The order of the low levels of BeH₄⁶⁺ (line, R = 1.5 bohr)

Two electrons move in the continuum around fixed nuclei: Be, H(1), H(2), H(3) and H(4) lie on a line in that order, with spacing R, where R = 1.5. In atomic units Ĥ = h₁ + h₂ + 1/r₁₂, with h = −∇²/2 − 4/r_Be − 1/r_H(1) − 1/r_H(2) − 1/r_H(3) − 1/r_H(4). Energies omit the nuclear repulsion, 3·1/1.5 + 4/1.5 + 2·1/3 + 4/3 + 1/4.5 + 4/4.5 + 4/6 ≈ 8.444. The point group is C∞v, of whose rotations about the z axis only multiples of 45° are used to sort the states. Levels are numbered 1¹Σ⁺, 2¹Σ⁺, … in each sector. How much of their order can be proved?

Bounds are rounded outwards (lower ones down, upper ones up). Gaps come from the printed numbers.

The states of h below −1.35 are counted by the eigenvalues above 1 of its Birman–Schwinger kernel. Expanding that in 1925 Sturmians, with a bound on the rest, shows that eigenvalue number 30 is at most 0.996, so there are only 29: 11×σ + 6×π + 2×δ + φ. Gaussian orbitals |i⟩ approximate those, and 7×σ + δ + 2×π more allow for correlation. Bounds on their residuals prove h ≥ Σ eᵢ|i⟩⟨i| − 1.35(1 − P), where P projects on all 42. These are the main ones used below, with their radius about the centre of charge, their mean inverse distance from each kind of centre (which shows where they sit) and their e:

orbital | √⟨r²⟩ | ⟨1/r_Be⟩ | ⟨1/r_H(1)⟩ | ⟨1/r_H(2)⟩ | ⟨1/r_H(3)⟩ | ⟨1/r_H(4)⟩ | e
1σ | 1.91 | 4.01 | 0.67 | 0.33 | 0.22 | 0.17 | −9.428
2σ | 1.24 | 0.86 | 1.40 | 0.61 | 0.32 | 0.21 | −4.139
1π | 2.09 | 1.02 | 0.64 | 0.35 | 0.23 | 0.17 | −3.336
3σ | 1.90 | 0.45 | 0.61 | 1.14 | 0.76 | 0.37 | −3.279
4σ | 2.8 | 1.05 | 0.46 | 0.28 | 0.20 | 0.15 | −3.057
5σ | 2.8 | 0.42 | 0.53 | 0.61 | 0.93 | 0.63 | −2.719
2π | 2.1 | 0.49 | 0.60 | 0.55 | 0.36 | 0.24 | −2.392

Without repulsion a configuration has its bare energy, the sum of its e. A state with an electron outside P is only known to lie above −9.428 − 1.35 = −10.778, a ceiling on every bound from these orbitals. Bazley's projection restores part of the repulsion: by Cauchy–Schwarz, 1/r₁₂ is at least the operator that is (Q r₁₂ Q)⁻¹ on a set Q of configurations and 0 elsewhere, so that replacement lowers every level. Here Q holds all 1764 products, and the true Ĥ in the same space gives upper bounds (29 s). Each gap is relative to the level's distance below the one-electron ion at −9.393.

level | leading configuration (uncertified) | its bare energy | lower | upper | gap
1¹Σ⁺ | (1σ)² 98% | −9.428 − 9.428 = −18.856 | −16.705 | −16.432 | 3.9%
1³Σ⁺ | 1σ 2σ 92% | −9.428 − 4.139 = −13.567 | −12.887 | −12.839 | 1.4%
2¹Σ⁺ | 1σ 2σ 87% | −9.428 − 4.139 = −13.567 | −12.843 | −12.785 | 1.7%
2³Σ⁺ | 1σ 3σ 85% | −9.428 − 3.279 = −12.707 | −12.319 | −12.274 | 1.6%
3¹Σ⁺ | 1σ 3σ 78% | −9.428 − 3.279 = −12.707 | −12.295 | −12.244 | 1.8%
1³Π | 1σ 1π 92% | −9.428 − 3.336 = −12.764 | −11.930 | −11.875 | 2.2%
1¹Π | 1σ 1π 86% | −9.428 − 3.336 = −12.764 | −11.874 | −11.808 | 2.7%
3³Σ⁺ | 1σ 5σ 81% | −9.428 − 2.719 = −12.147 | −11.796 | −11.750 | 2.0%
4¹Σ⁺ | 1σ 5σ 75% | −9.428 − 2.719 = −12.147 | −11.770 | −11.717 | 2.3%
4³Σ⁺ | 1σ 4σ 92% | −9.428 − 3.057 = −12.485 | −11.708 | −11.653 | 2.4%
5¹Σ⁺ | 1σ 4σ 88% | −9.428 − 3.057 = −12.485 | −11.630 | −11.546 | 3.9%
2³Π | 1σ 2π 83% | −9.428 − 2.392 = −11.820 | −11.387 | −11.340 | 2.4%
2¹Π | 1σ 2π 76% | −9.428 − 2.392 = −11.820 | −11.371 | −11.319 | 2.7%

The same calculation puts every other level at −11.223 or above, so exactly 5·1 + 2·2 + 4·3 + 2·6 = 33 states lie lower, counting each level's spin and spatial degeneracy. The proved order is 1¹Σ⁺ < {1³Σ⁺, 2¹Σ⁺} < {2³Σ⁺, 3¹Σ⁺} < 1³Π < 1¹Π < {3³Σ⁺, 4¹Σ⁺} < 4³Σ⁺ < 5¹Σ⁺ < {2³Π, 2¹Π}, with overlapping enclosures in braces. Repulsion puts 4¹Σ⁺ below 5¹Σ⁺, although 1σ 5σ starts 0.338 above 1σ 4σ.

Separate Temple–Lehmann bounds with correlated Gaussians narrow 1¹Σ⁺ to [−16.4456601, −16.4456434], 1³Σ⁺ to [−12.841161, −12.840409] and 1³Π to [−11.88030, −11.87906].

Where one configuration makes up at least half of both a triplet and a singlet of the same symmetry, the best of these enclosures test Hund's rule. The means are those of the pure configuration in each spin:

configuration | levels | ⟨r₁₂⟩ | ⟨1/r₁₂⟩ | singlet − triplet | lower level
1σ 2σ | 1³Σ⁺, 2¹Σ⁺ | 1.59, 1.55 | 0.750, 0.856 | [−0.002591, 0.056161] | undecided
1σ 3σ | 2³Σ⁺, 3¹Σ⁺ | 3.15, 3.13 | 0.414, 0.452 | [−0.021, 0.075] | undecided
1σ 1π | 1³Π, 1¹Π | 1.31, 1.24 | 0.923, 1.07 | [0.00506, 0.07230] | triplet
1σ 5σ | 3³Σ⁺, 4¹Σ⁺ | 3.87, 3.86 | 0.379, 0.418 | [−0.020, 0.079] | undecided
1σ 4σ | 4³Σ⁺, 5¹Σ⁺ | 1.43, 1.39 | 0.837, 1.01 | [0.023, 0.162] | triplet
1σ 2π | 2³Π, 2¹Π | 2.61, 2.60 | 0.476, 0.500 | [−0.031, 0.068] | undecided